Extended Bose–Hubbard model on the Shastry–Sutherland lattice at fixed chemical potential: moment bootstrap

Each site of the infinite Shastry–Sutherland lattice (a square lattice with orthogonal diagonals in every second square) holds any number of bosons, n = b†b. A site has 4 square bonds and 1 diagonal bond.
H = −Σ_square (b_i†b_j + h.c.) − 2 Σ_diagonal (b_i†b_j + h.c.) + 2 Σ_square n_i n_j + 4 Σ_diagonal n_i n_j + 10 Σ n_i(n_i − 1) − 20 Σ n_i.
Bound e, the lowest energy per site over all particle numbers.

Bounds and proved ranges are rounded outwards (lower ends down, upper ends up). Gaps come from the rounded bounds.

For a first lower bound, dropping (b_i − b_j)†(b_i − b_j) ≥ 0 and n_i n_j ≥ 0 from every bond leaves 10n(n − 1) − 26n on each site. For n = 0, 1, 2, … this convex function starts 0, −26, −32, −18, 16, so e ≥ −32.

Trial states give the upper bounds −14.95 from a mean-field product with ⟨n⟩ = 1.03 and |⟨b⟩| = 0.78; −15.23 from a product of clusters of 4 sites.

The bootstrap works with the moments of a large periodic lattice's ground state, which stays a ground state when averaged over the space group, complex conjugation and the global phase. Let 1 be a neighbour of site 0 across a square bond and 2 be a neighbour across a diagonal bond, and average over the choices. Then
e = −20⟨n⟩ + 10⟨b†²b²⟩ − 4⟨b₀†b₁⟩ − 2⟨b₀†b₂⟩ + 4⟨n₀n₁⟩ + 2⟨n₀n₂⟩.
Minimizing this under constraints that the ground state obeys gives a lower bound. For any operators O, the matrix ⟨O†O′⟩ is positive (positivity), and ⟨[H, O]⟩ = 0 (stationarity). As no O can lower the energy, the matrix G(O, O′) = ½⟨O†[H, O′] + O′†[H, O]⟩ is positive too (stability). For example,
G(b, b) = 20⟨n⟩ − 20⟨b†²b²⟩ + 4⟨b₀†b₁⟩ + 2⟨b₀†b₂⟩ − 8⟨n₀n₁⟩ − 4⟨n₀n₂⟩
G(b†, b†) = −20 + 32⟨n⟩ + 20⟨b†²b²⟩ − 4⟨b₀†b₁⟩ − 2⟨b₀†b₂⟩ + 8⟨n₀n₁⟩ + 4⟨n₀n₂⟩
G(n, n) = 4⟨b₀†b₁⟩ + 2⟨b₀†b₂⟩
G(b², b²) = 20⟨b†²b²⟩ − 40⟨b†³b³⟩ + 8⟨b₀†²b₀b₁⟩ + 4⟨b₀†²b₀b₂⟩ − 16⟨b₀†²b₁†b₀²b₁⟩ − 8⟨b₀†²b₂†b₀²b₂⟩
G(b†b², b†b²) = −40⟨b†³b³⟩ − 20⟨b†⁴b⁴⟩ + 8⟨b₀†²b₀b₁⟩ + 4⟨b₀†²b₀b₂⟩ − 8⟨b₀†²b₁†b₀²b₁⟩ − 4⟨b₀†²b₂†b₀²b₂⟩ + 4⟨b₀†³b₀²b₁⟩ + 2⟨b₀†³b₀²b₂⟩ − 8⟨b₀†³b₁†b₀³b₁⟩ − 4⟨b₀†³b₂†b₀³b₂⟩
G(b†², b†²) = −40 + 208⟨n⟩ + 220⟨b†²b²⟩ + 40⟨b†³b³⟩ − 16⟨b₀†b₁⟩ − 8⟨b₀†b₂⟩ + 64⟨n₀n₁⟩ + 32⟨n₀n₂⟩ − 8⟨b₀†²b₀b₁⟩ − 4⟨b₀†²b₀b₂⟩ + 16⟨b₀†²b₁†b₀²b₁⟩ + 8⟨b₀†²b₂†b₀²b₂⟩
G(b, b†b²) = −20⟨b†³b³⟩ + 4⟨b₀†²b₀b₁⟩ + 2⟨b₀†²b₀b₂⟩ − 8⟨b₀†²b₁†b₀²b₁⟩ − 4⟨b₀†²b₂†b₀²b₂⟩

The first rung is positivity for the operators 1, b₀², b₀³, and b, b† and n on site 0 and its 5 neighbours. Later rungs add stationarity and stability, which grow with the moments in use, and these groups of operators with their adjoints (not counting any that the first rung has):
hops (10 operators): b_i†b_j, n_j on bonds at site 0
far (22 operators): b within two steps
cubics (52 operators): b_i, n_i b_i, n_i b_j, b_i†b_j² on the hops' bonds
pairs (21 operators): b_i², b_i b_j there
quartics (31 operators): b_i†²b_i², b_i†²b_i b_j, n_i n_j there
integers: ⟨O†(n₀ − m)(n₀ − m − 1)O′⟩ is positive, for m = 0…3 and O of degree 2 or less
Each dual certificate is checked in interval arithmetic. Its residual is controlled by a priori bounds ⟨b†ᵏbᵏ⟩ ≤ 2.3, 3.0, 2.7, 1.5, … for k = 1, 2, …, which follow from G(bᵏ, bᵏ) ≥ 0.

Each row keeps the earlier constraints. Where there was a choice, the first column shows the gap that each candidate would leave, and the best was taken. Gaps to −15.23 are relative to the size of the best trial state's hopping energy, which is 3.79.
gap if added | added | moments | largest matrix | e ≥ | gap | seconds (other candidates excluded)
– | first rung | 15 | 7 | −20.26 | 133% | 0.02
– | stationarity and stability | 64 | 7 | −20.26 | 133% | 0.02
hops 39%, far 133%, cubics 42%, pairs 133%, quartics 126%, integers 121% | hops | 88 | 17 | −16.69 | 39% | 0.03
far 39%, cubics 25%, pairs 28%, quartics 22%, integers 34% | quartics | 665 | 48 | −16.08 | 22% | 0.5
far 22%, cubics 21%, pairs 22%, integers 22% | cubics | 2004 | 48 | −16.01 | 21% | 6
far 17%, pairs 21%, integers 20% | far | 2966 | 48 | −15.87 | 17% | 21
pairs 17%, integers 17% | integers | 2966 | 48 | −15.86 | 17% | 24
– | pairs | 2969 | 48 | −15.86 | 17% | 20
The last rung has 194 stationarity equations. Its gap is 28% without stability, 23% without hops, 21% without cubics, 20% without far, 19% without quartics and still 17% without any one of integers, pairs or stationarity.

Some optimal moments of the first and last rungs follow. They are uncertified, and quantities at an optimum use their unrounded values. Extremizing a moment on the last rung, with the energy held below the best trial state's, proves a range for it. A dash marks a first-rung moment that isn't in e, or a range that wasn't calculated.
moment | first rung | last rung | proved range
⟨n⟩ | 1.13 | 1.04 | 0.91 to 1.16
⟨b†²b²⟩ | 0.14 | 0.31 | 0.09 to 0.52
⟨b₀†b₁⟩ | 1.13 | 0.68 | 0.28 to 0.86
⟨b₀†b₂⟩ | 1.125 | 0.760 | –
⟨n₀n₁⟩ | 1.266 | 1.042 | –
⟨b†³b³⟩ | – | 0.021 | –
At the last optimum, G(b, b†b²)² ≤ G(b, b) G(b†b², b†b²) reads 0.689² ≤ 6.60 × 1.68. The bounds leave open whether the density is exactly 1. In all, −15.86 ≤ e ≤ −15.23. Fitted to the last rung's moments, the operator A ≈ b₀ + 1.79n₀b₀ − 0.38 Σ_square b_j − 0.8 Σ_diagonal b_j + 0.086n₀ Σ_square b_j + 0.13n₀ Σ_diagonal b_j − 0.048 Σ_square n_j b_j − 0.17 Σ_diagonal n_j b_j has ⟨A†A⟩ = 0.0048 before rounding, against 1.0 for its first term alone, so its square is a nearly tight constraint.

With stationarity, stability, hops, quartics and cubics added, at other chemical potentials:
coefficient of Σ n | e ≥ | trial state's e | ⟨n⟩
−10 | −7.01 | −6.35 | 0.57 to 0.90
−15 | −11.17 | −10.41 | 0.73 to 1.05
−25 | −21.60 | −20.76 | 1.02 to 1.35
−30 | −27.99 | −27.05 | 1.17 to 1.51